Bose–Hubbard model on the square–octagon lattice at fixed chemical potential: moment bootstrap

Each site of the infinite square–octagon lattice (the 4.8.8 tiling, whose squares are joined by link bonds) holds any number of bosons, n = b†b. A site has 2 square bonds and 1 link bond.
H = −Σ_square (b_i†b_j + h.c.) − ½ Σ_link (b_i†b_j + h.c.) + 4 Σ n_i(n_i − 1) − 3 Σ n_i.
Bound e, the lowest energy per site over all particle numbers.

Bounds and proved ranges are rounded outwards (lower ends down, upper ends up). Gaps come from the rounded bounds.

For a first lower bound, dropping (b_i − b_j)†(b_i − b_j) ≥ 0 from every bond leaves 4n(n − 1) − (11/2)n on each site. For n = 0, 1, 2, … this convex function starts 0, −11/2, −3, 15/2, so e ≥ −11/2.

Trial states give the upper bounds −3.438 from a mean-field product with ⟨n⟩ = 1.03 and |⟨b⟩| = 0.79; −3.600 from a product of clusters of 4 sites.

The bootstrap works with the moments of a large periodic lattice's ground state, which stays a ground state when averaged over the space group, complex conjugation and the global phase. Let 1 be a neighbour of site 0 across a square bond and 2 be a neighbour across a link bond, and average over the choices. Then
e = −3⟨n⟩ + 4⟨b†²b²⟩ − 2⟨b₀†b₁⟩ − ½⟨b₀†b₂⟩.
Minimizing this under constraints that the ground state obeys gives a lower bound. For any operators O, the matrix ⟨O†O′⟩ is positive (positivity), and ⟨[H, O]⟩ = 0 (stationarity). As no O can lower the energy, the matrix G(O, O′) = ½⟨O†[H, O′] + O′†[H, O]⟩ is positive too (stability). For example,
G(b, b) = 3⟨n⟩ − 8⟨b†²b²⟩ + 2⟨b₀†b₁⟩ + ½⟨b₀†b₂⟩
G(b†, b†) = −3 + 13⟨n⟩ + 8⟨b†²b²⟩ − 2⟨b₀†b₁⟩ − ½⟨b₀†b₂⟩
G(n, n) = 2⟨b₀†b₁⟩ + ½⟨b₀†b₂⟩
G(b², b²) = −2⟨b†²b²⟩ − 16⟨b†³b³⟩ + 4⟨b₀†²b₀b₁⟩ + ⟨b₀†²b₀b₂⟩
G(b†b², b†b²) = −5⟨b†²b²⟩ − 21⟨b†³b³⟩ − 8⟨b†⁴b⁴⟩ + 4⟨b₀†²b₀b₁⟩ + ⟨b₀†²b₀b₂⟩ + 2⟨b₀†³b₀²b₁⟩ + ½⟨b₀†³b₀²b₂⟩
G(b†², b†²) = 4 + 104⟨n⟩ + 98⟨b†²b²⟩ + 16⟨b†³b³⟩ − 8⟨b₀†b₁⟩ − 2⟨b₀†b₂⟩ − 4⟨b₀†²b₀b₁⟩ − ⟨b₀†²b₀b₂⟩
G(b, b†b²) = −5⟨b†²b²⟩ − 8⟨b†³b³⟩ + 2⟨b₀†²b₀b₁⟩ + ½⟨b₀†²b₀b₂⟩

The first rung is positivity for the operators 1, b₀², b₀³, and b, b† and n on site 0 and its 3 neighbours. Later rungs add stationarity and stability, which grow with the moments in use, and these groups of operators with their adjoints (not counting any that the first rung has):
hops (6 operators): b_i†b_j, n_j on bonds at site 0
far (48 operators): b within four steps
two-step (16 operators): b_i†b_k for two-step paths that contain site 0
cubics (32 operators): b_i, n_i b_i, n_i b_j, b_i†b_j² on the hops' bonds
pairs (13 operators): b_i², b_i b_j there
quartics (19 operators): b_i†²b_i², b_i†²b_i b_j, n_i n_j there
integers: ⟨O†(n₀ − m)(n₀ − m − 1)O′⟩ is positive, for m = 0…3 and O of degree 2 or less
Each dual certificate is checked in interval arithmetic. Its residual is controlled by a priori bounds ⟨b†ᵏbᵏ⟩ ≤ 1.7, 1.2, 0.57, 0.41, … for k = 1, 2, …, which follow from G(bᵏ, bᵏ) ≥ 0.

Each row keeps the earlier constraints. Where there was a choice, the first column shows the gap that each candidate would leave, and the best was taken. Gaps to −3.600 are relative to the size of the best trial state's hopping energy, which is 1.55.
gap if added | added | moments | largest matrix | e ≥ | gap | seconds (other candidates excluded)
– | first rung | 11 | 5 | −5.641 | 132% | 0.03
– | stationarity and stability | 20 | 5 | −5.641 | 132% | 0.03
hops 28%, far 132%, two-step 83%, cubics 32%, pairs 132%, quartics 106%, integers 123% | hops | 77 | 11 | −4.040 | 28% | 0.04
far 28%, two-step 23%, cubics 21%, pairs 24%, quartics 18%, integers 28% | quartics | 174 | 30 | −3.877 | 18% | 0.1
far 18%, two-step 14%, cubics 16%, pairs 18%, integers 17% | two-step | 247 | 46 | −3.812 | 14% | 0.2
far 13%, cubics 12%, pairs 13%, integers 13% | cubics | 436 | 46 | −3.783 | 12% | 0.5
far 8.6%, pairs 12%, integers 12% | far | 1102 | 46 | −3.733 | 8.6% | 3
pairs 8.5%, integers 8.5% | integers | 1110 | 46 | −3.731 | 8.5% | 3
– | pairs | 1110 | 46 | −3.731 | 8.5% | 3
The last rung has 171 stationarity equations. Its gap is 20% without stability, 13% without cubics, 13% without hops, 12% without quartics, 12% without far, 11% without two-step, 8.6% without stationarity and still 8.5% without integers or without pairs.

Some optimal moments of the first and last rungs follow. They are uncertified, and quantities at an optimum use their unrounded values. Extremizing a moment on the last rung, with the energy held below the best trial state's, proves a range for it. A dash marks a first-rung moment that isn't in e.
moment | first rung | last rung | proved range
⟨n⟩ | 1.19 | 1.05 | 0.93 to 1.16
⟨b†²b²⟩ | 0.22 | 0.27 | 0.11 to 0.43
⟨b₀†b₁⟩ | 1.19 | 0.69 | 0.46 to 0.82
⟨b₀†b₂⟩ | 1.19 | 0.57 | 0.13 to 0.79
⟨n₀n₁⟩ | – | 1.03 | 0.79 to 1.25
⟨b†³b³⟩ | – | 0.017 | 0.001 to 0.033
At the last optimum, G(b, b†b²)² ≤ G(b, b) G(b†b², b†b²) reads 0.407² ≤ 2.66 × 0.552. The bounds leave open whether the density is exactly 1. In all, −3.731 ≤ e ≤ −3.600. Fitted to the last rung's moments, the operator A ≈ b₀ + 2.51n₀b₀ − 0.76 Σ_square b_j − 0.38 Σ_link b_j + 0.048n₀ Σ_square b_j + 0.016n₀ Σ_link b_j − 0.45 Σ_square n_j b_j − 0.27 Σ_link n_j b_j has ⟨A†A⟩ = 0.010 before rounding, against 1.0 for its first term alone, so its square is a nearly tight constraint.

With stationarity, stability, hops, quartics and two-step added, at other chemical potentials:
coefficient of Σ n | e ≥ | trial state's e | ⟨n⟩
1 | −0.491 | −0.392 | 0.29 to 0.68
−1 | −1.95 | −1.71 | 0.60 to 1.02
−5 | −6.11 | −5.88 | 1.03 to 1.50
−7 | −8.99 | −8.69 | 1.29 to 1.77